Casimir inequalities for the spin-(3/2, 1, 1) Heisenberg strip of corner-sharing triangles with pendant spins

Each cell n ∈ ℤ has spins aₙ, bₙ and cₙ of lengths 3/2, 1 and 1 (ħ = 1), and

H = Σₙ [2 (aₙ·bₙ + bₙ·aₙ₊₁) + 4 aₙ·aₙ₊₁ + bₙ·cₙ].

Bound the ground-state energy per cell, e, in exact rationals by adding angular momenta.

Bounds and percentage ranges are rounded outwards (lower ends down, upper ends up). The gap and percentages come from the printed bounds.

Averaged over n, let x = ⟨aₙ·bₙ + bₙ·aₙ₊₁⟩/2, y = ⟨aₙ·aₙ₊₁⟩ and z = ⟨bₙ·cₙ⟩, so that e = 4x + 4y + z. A block here is two groups of spins, with one coupling inside each and one between them. The pairs in a group of total length A add up to [A(A + 1) − Σs(s + 1)]/2, and groups of lengths A ≥ B have a scalar product in [−B(A + 1), AB]. A block's lowest level, averaged over its images under the lattice's symmetries, is a linear inequality on the means, and a linear program combines these.

Single bonds give x ≥ −5/2, y ≥ −15/4 and z ≥ −2, so e ≥ −10 − 15 − 2 = −27.

Blocks of three spins:
- With a₁ + a₂ of length 0, 1, 2 or 3, b₁·(a₁ + a₂) + 2 a₁·a₂ is at least 0 − 15/2 = −15/2, −2 − 11/2 = −15/2, −3 − 3/2 = −9/2 or −4 + 9/2 = 1/2, so x + y ≥ −15/4 (the last optimum had −25/4).
Then e = 4(x + y) + z ≥ −15 − 2 = −17. An optimal point is x = −1, y = −11/4, z = −2. Such blocks of four, five or six gain nothing in x, y and z alone.

Bring in the uncoupled p = ⟨aₙ·cₙ + cₙ·aₙ₊₁⟩/2, which must cancel in the end:
- With a₁ + c₁ + a₂ of length 0, 1, 2, 3 or 4, 2 b₁·(a₁ + c₁ + a₂) + a₁·c₁ + a₁·a₂ + c₁·a₂ is at least −19/4, −31/4, −31/4, −27/4 or −19/4, so 4x + y + 2z + 2p ≥ −31/4.
- a₂·(a₁ + a₃) ≥ −3/2×(3 + 1), so y ≥ −3.
- With a₁ + a₂ of length 0, 1, 2 or 3, −c₁·(a₁ + a₂) + a₁·a₂ is at least 0 − 15/4 = −15/4, −1 − 11/4 = −15/4, −2 − 3/4 = −11/4 or −3 + 9/4 = −3/4, so y − 2p ≥ −15/4.
Then e = 2(x + y) + (1/2)(4x + y + 2z + 2p) + y + (1/2)(y − 2p) ≥ −15/2 − 31/8 − 3 − 15/8 = −65/4 = −16.25. An optimal point is x = −3/4, y = −3, z = −5/4, p = 3/8.

Bring in the uncoupled q = ⟨aₙ·bₙ₊₁ + bₙ·aₙ₊₂⟩/2 and r = ⟨aₙ·aₙ₊₂⟩, which must cancel in the end:
- With a₁ + b₁ + a₃ of length 0, 1, 2, 3 or 4, 8 a₂·(a₁ + b₁ + a₃) + 3 (a₁·b₁ + a₁·a₃ + b₁·a₃) is at least −57/4, −125/4, −165/4, −177/4 or −177/4, so 11x + 16y + 3q + 3r ≥ −177/4.
- With a₁ + b₁ of length ½, 3/2 or 5/2, −5 a₃·(a₁ + b₁) + 3 a₁·b₁ is at least −15/4 − 15/2 = −45/4, −45/4 − 3 = −57/4 or −75/4 + 9/2 = −57/4, so 3x − 5q − 5r ≥ −57/4.
Then e = (1/2)(4x + y + 2z + 2p) + (5/32)(11x + 16y + 3q + 3r) + (3/32)(3x − 5q − 5r) + (1/2)y + (1/2)(y − 2p) ≥ −31/8 − 885/128 − 171/128 − 3/2 − 15/8 = −31/2 = −15.5. An optimal point is x = −3/8, y = −3, z = −2, p = 3/8, q = 3/8, r = 9/4.

All two-group blocks of up to six among seven consecutive spins (ordered a₁, b₁, c₁, a₂, …), with 13 unknowns, stay at −31/2. The uncoupled p, q and r were picked with hindsight, by trying subsets of the means in this program's certificate.

From above, take products of blocks in which two groups at full length are coupled to their least total spin. The projection theorem gives the moments, and a bond between blocks has their product. Periods of 1, 2 and 3 cells were searched.
- Single spins, repeated every two cells: point a₁, c₁, b₂ up and b₁, a₂, c₂ down. Then x = (−2×3/2 + 2×3/2)/4 = 0, y = −9/4 and z = −1, so e ≤ −10.
- Pairs, repeated every two cells: couple b₁ with c₁ to a singlet, so that ⟨b₁·c₁⟩ = −2; likewise b₂ with c₂; point a₁ up and a₂ down. Then x = 0, y = −9/4 and z = −2, so e ≤ −11.
- Up to five spins: nothing lower was found.

Numerically, locally translation-invariant density matrices on 7 spins certify e ≥ −14.507 (2 s for the best cluster tried), and a matrix-product state of bond dimension 32 certifies e ≤ −13.771 (1 s). The gap between the rational bounds −31/2 and −11 is 4.50, about 33% of |e| ≈ 13.771. By the numerical bounds, the rational lower bound's own error is 22 to 39% of that gap.

The matrix-product state has x = −0.261, y = −2.699, z = −1.934, p = 0.230, q = 0.220 and r = 1.717 (uncertified). Its excess over −31/2, which includes its own error, is the sum of each inequality's slack times its multiplier:

inequality | slack | multiplier | product
4x + y + 2z + 2p ≥ −31/4 | 0.599 | 1/2 | 0.300
11x + 16y + 3q + 3r ≥ −177/4 | 4.006 | 5/32 | 0.626
3x − 5q − 5r ≥ −57/4 | 3.782 | 3/32 | 0.355
y ≥ −3 | 0.301 | 1/2 | 0.151
y − 2p ≥ −15/4 | 0.591 | 1/2 | 0.296

These products, from the rounded means, add up to 1.728.